Masses 1, 2, 4 and 10 with charges 1, 3, 3 and 2 in a 3D trap, at coupling 0.2

In the 3D continuum (ħ = 1), with no exchange symmetry imposed,
H = p₁²/2 + p₂²/4 + p₃²/8 + p₄²/20 + r₁²/2 + 3r₂²/2 + 3r₃²/2 + r₄² + 0.6/r₁₂ + 0.6/r₁₃ + 0.4/r₁₄ + 1.8/r₂₃ + 1.2/r₂₄ + 1.2/r₃₄.
Bound the lowest energy E.

Final and intermediate bounds are rounded outwards (lower ones down, upper ones up), with their coefficients rounded in the safe direction. Gaps come from the printed bounds.

1. No repulsion. Dropping the positive repulsion leaves independent oscillators, so E ≥ (3/2)(1 + √6/2 + √3/2 + √5/5) ≥ 5.306.

2. Tangents. By convexity in r², g/r ≥ 3g/(2d) − gr²/(2d³):
d = 1.7: 0.6/r₁₂ ≥ 0.5294 − 0.123r₁₂²/2
d = 1.6: 0.6/r₁₃ ≥ 0.5625 − 0.147r₁₃²/2
d = 2: 0.4/r₁₄ ≥ 0.3 − 0.05r₁₄²/2
d = 1.4: 1.8/r₂₃ ≥ 1.9285 − 0.656r₂₃²/2
d = 1.3: 1.2/r₂₄ ≥ 1.3846 − 0.547r₂₄²/2
d = 1.3: 1.2/r₃₄ ≥ 1.3846 − 0.547r₃₄²/2
The potential is then at least 6.0896 + Σ Kᵢⱼrᵢ·rⱼ/2, with K = [0.68, 0.123, 0.147, 0.05; 0.123, 1.674, 0.656, 0.547; 0.147, 0.656, 1.65, 0.547; 0.05, 0.547, 0.547, 0.856].

3. A sum of squares. For symmetric B and the mass matrix M, Σ ‖(∇ⱼ + (Br)ⱼ)ψ‖²/(2mⱼ) ≥ 0 says that the kinetic energy plus r·BM⁻¹Br/2 is at least (3/2)Σ Bᵢᵢ/mᵢ. B = [0.81, 0.07, 0.09, 0.02; 0.07, 1.78, 0.42, 0.43; 0.09, 0.42, 2.46, 0.52; 0.02, 0.43, 0.52, 2.61] leaves
K − BM⁻¹B = [0.019385, −0.00631, 0.00301, 0.00183; −0.00631, 0.02231, −0.00476, −0.00393; 0.00301, −0.00476, 0.01376, −0.00062; 0.00183, −0.00393, −0.00062, 0.01434],
which is diagonally dominant, hence nonnegative. Dropping it, E ≥ 6.0896 + (3/2)(0.81 + 1.78/2 + 2.46/4 + 2.61/10) ≥ 9.953.

4. A Gaussian trial state. In exp(−r·Cr/20), ⟨pᵢ²⟩ = 0.15Cᵢᵢ, and each Cartesian component has the covariance 5C⁻¹. A component of rᵢⱼ has the variance σ² = 5(C⁻¹ᵢᵢ + C⁻¹ⱼⱼ − 2C⁻¹ᵢⱼ), and ⟨1/rᵢⱼ⟩ = √(2/π)/σ. Take C = [8, 1, 1, 1; 1, 17, 5, 4; 1, 5, 22, 6; 1, 4, 6, 22], whose leading minors are 8, 135, 2763, 54929, with C⁻¹ = [6954, −304, −190, −209; −304, 3552, −671, −449; −190, −671, 2833, −642; −209, −449, −642, 2763]/54929.
Kinetic energy: 0.075(8 + 17/2 + 22/4 + 22/10) = 1.815
Trap: (15/2)(6954 + 3·3552 + 3·2833 + 2·2763)/54929 ≤ 4.3195
Repulsion: √(21971.6/π)·(0.6/√11114 + 0.6/√10167 + 0.4/√10135 + 1.8/√7727 + 1.2/√7213 + 1.2/√6880) ≤ 5.4099
So E ≤ 1.815 + 4.3195 + 5.4099 ≤ 11.545.

Result: 9.953 ≤ E ≤ 11.545. The gap is 25.5% of the trial energy's rise above step 1, 6.239.

Second case. With no exchange symmetry imposed,
H = p₁²/2 + p₂²/4 + p₃²/8 + p₄²/20 + r₁²/2 + 3r₂²/2 + 3r₃²/2 + r₄² + 1.5/r₁₂ + 1.5/r₁₃ + 1/r₁₄ + 4.5/r₂₃ + 3/r₂₄ + 3/r₃₄.

1. No repulsion. Dropping the positive repulsion leaves independent oscillators, so E ≥ (3/2)(1 + √6/2 + √3/2 + √5/5) ≥ 5.30.

2. Tangents. By convexity in r², g/r ≥ 3g/(2d) − gr²/(2d³):
d = 2: 1.5/r₁₂ ≥ 1.125 − 0.188r₁₂²/2
d = 2: 1.5/r₁₃ ≥ 1.125 − 0.188r₁₃²/2
d = 2: 1/r₁₄ ≥ 0.75 − 0.125r₁₄²/2
d = 1.7: 4.5/r₂₃ ≥ 3.970 − 0.916r₂₃²/2
d = 1.7: 3/r₂₄ ≥ 2.647 − 0.611r₂₄²/2
d = 1.7: 3/r₃₄ ≥ 2.647 − 0.611r₃₄²/2
The potential is then at least 12.264 + Σ Kᵢⱼrᵢ·rⱼ/2, with K = [0.499, 0.188, 0.188, 0.125; 0.188, 1.285, 0.916, 0.611; 0.188, 0.916, 1.285, 0.611; 0.125, 0.611, 0.611, 0.653].

3. A sum of squares. B = [0.69, 0.11, 0.12, 0.09; 0.11, 1.49, 0.7, 0.52; 0.12, 0.7, 1.98, 0.6; 0.09, 0.52, 0.6, 2.03] leaves
K − BM⁻¹B = [0.01244, 0.00447, 0.0019, −0.00197; 0.00447, 0.01331, 0.0036, 0.00314; 0.0019, 0.0036, 0.0095, −0.0006; −0.00197, 0.00314, −0.0006, 0.00761],
which is diagonally dominant, hence nonnegative. Dropping it, E ≥ 12.264 + (3/2)(0.69 + 1.49/2 + 1.98/4 + 2.03/10) ≥ 15.46.

4. A Gaussian trial state. Take C = [6, 1, 2, 1; 1, 14, 7, 6; 2, 7, 18, 7; 1, 6, 7, 15], whose leading minors are 6, 83, 1172, 13268, with C⁻¹ = [2299, −36, −229, −32; −36, 1276, −360, −340; −229, −360, 1027, −320; −32, −340, −320, 1172]/13268.
Kinetic energy: 0.075(6 + 14/2 + 18/4 + 15/10) = 1.425
Trap: (15/2)(2299 + 3·1276 + 3·1027 + 2·1172)/13268 ≤ 6.530
Repulsion: √(5307.2/π)·(1.5/√3647 + 1.5/√3784 + 1/√3535 + 4.5/√3023 + 3/√3128 + 3/√2839) ≤ 10.598
So E ≤ 1.425 + 6.530 + 10.598 ≤ 18.56.

Result: 15.46 ≤ E ≤ 18.56. The gap is 23.4% of the trial energy's rise above step 1, 13.26.

Third case. With no exchange symmetry imposed,
H = p₁²/2 + p₂²/4 + p₃²/8 + p₄²/20 + r₁²/2 + 3r₂²/2 + 3r₃²/2 + r₄² + 3/r₁₂ + 3/r₁₃ + 2/r₁₄ + 9/r₂₃ + 6/r₂₄ + 6/r₃₄.

1. No repulsion. As in the last case.

2. Tangents. By convexity in r², g/r ≥ 3g/(2d) − gr²/(2d³):
d = 2.3: 3/r₁₂ ≥ 1.956 − 0.247r₁₂²/2
d = 2.23: 3/r₁₃ ≥ 2.017 − 0.271r₁₃²/2
d = 2.25: 2/r₁₄ ≥ 1.333 − 0.176r₁₄²/2
d = 2.1: 9/r₂₃ ≥ 6.428 − 0.972r₂₃²/2
d = 2.1: 6/r₂₄ ≥ 4.285 − 0.648r₂₄²/2
d = 2.1: 6/r₃₄ ≥ 4.285 − 0.648r₃₄²/2
The potential is then at least 20.304 + Σ Kᵢⱼrᵢ·rⱼ/2, with K = [0.306, 0.247, 0.271, 0.176; 0.247, 1.133, 0.972, 0.648; 0.271, 0.972, 1.109, 0.648; 0.176, 0.648, 0.648, 0.528].

3. A sum of squares. B = [0.52, 0.16, 0.21, 0.14; 0.16, 1.33, 0.83, 0.6; 0.21, 0.83, 1.63, 0.67; 0.14, 0.6, 0.67, 1.46] leaves
K − BM⁻¹B = [0.009815, 0.005425, 0.000445, −0.000415; 0.005425, 0.014725, 0.008025, −0.000025; 0.000445, 0.008025, 0.011335, −0.001245; −0.000415, −0.000025, −0.001245, 0.003015],
which is diagonally dominant, hence nonnegative. Dropping it, E ≥ 20.304 + (3/2)(0.52 + 1.33/2 + 1.63/4 + 1.46/10) ≥ 22.91.

4. A Gaussian trial state. Take C = [5, 2, 2, 2; 2, 13, 9, 6; 2, 9, 16, 7; 2, 6, 7, 14], whose leading minors are 5, 61, 591, 6045, with C⁻¹ = [1321, −116, −50, −114; −116, 811, −380, −141; −50, −380, 670, −165; −114, −141, −165, 591]/6045.
Kinetic energy: 0.075(5 + 13/2 + 16/4 + 14/10) ≤ 1.268
Trap: (15/2)(1321 + 3·811 + 3·670 + 2·591)/6045 ≤ 8.618
Repulsion: √(2418/π)·(3/√2364 + 3/√2091 + 2/√2140 + 9/√2241 + 6/√1684 + 6/√1591) ≤ 18.236
So E ≤ 1.268 + 8.618 + 18.236 ≤ 28.13.

Result: 22.91 ≤ E ≤ 28.13. The gap is 22.9% of the trial energy's rise above step 1, 22.83.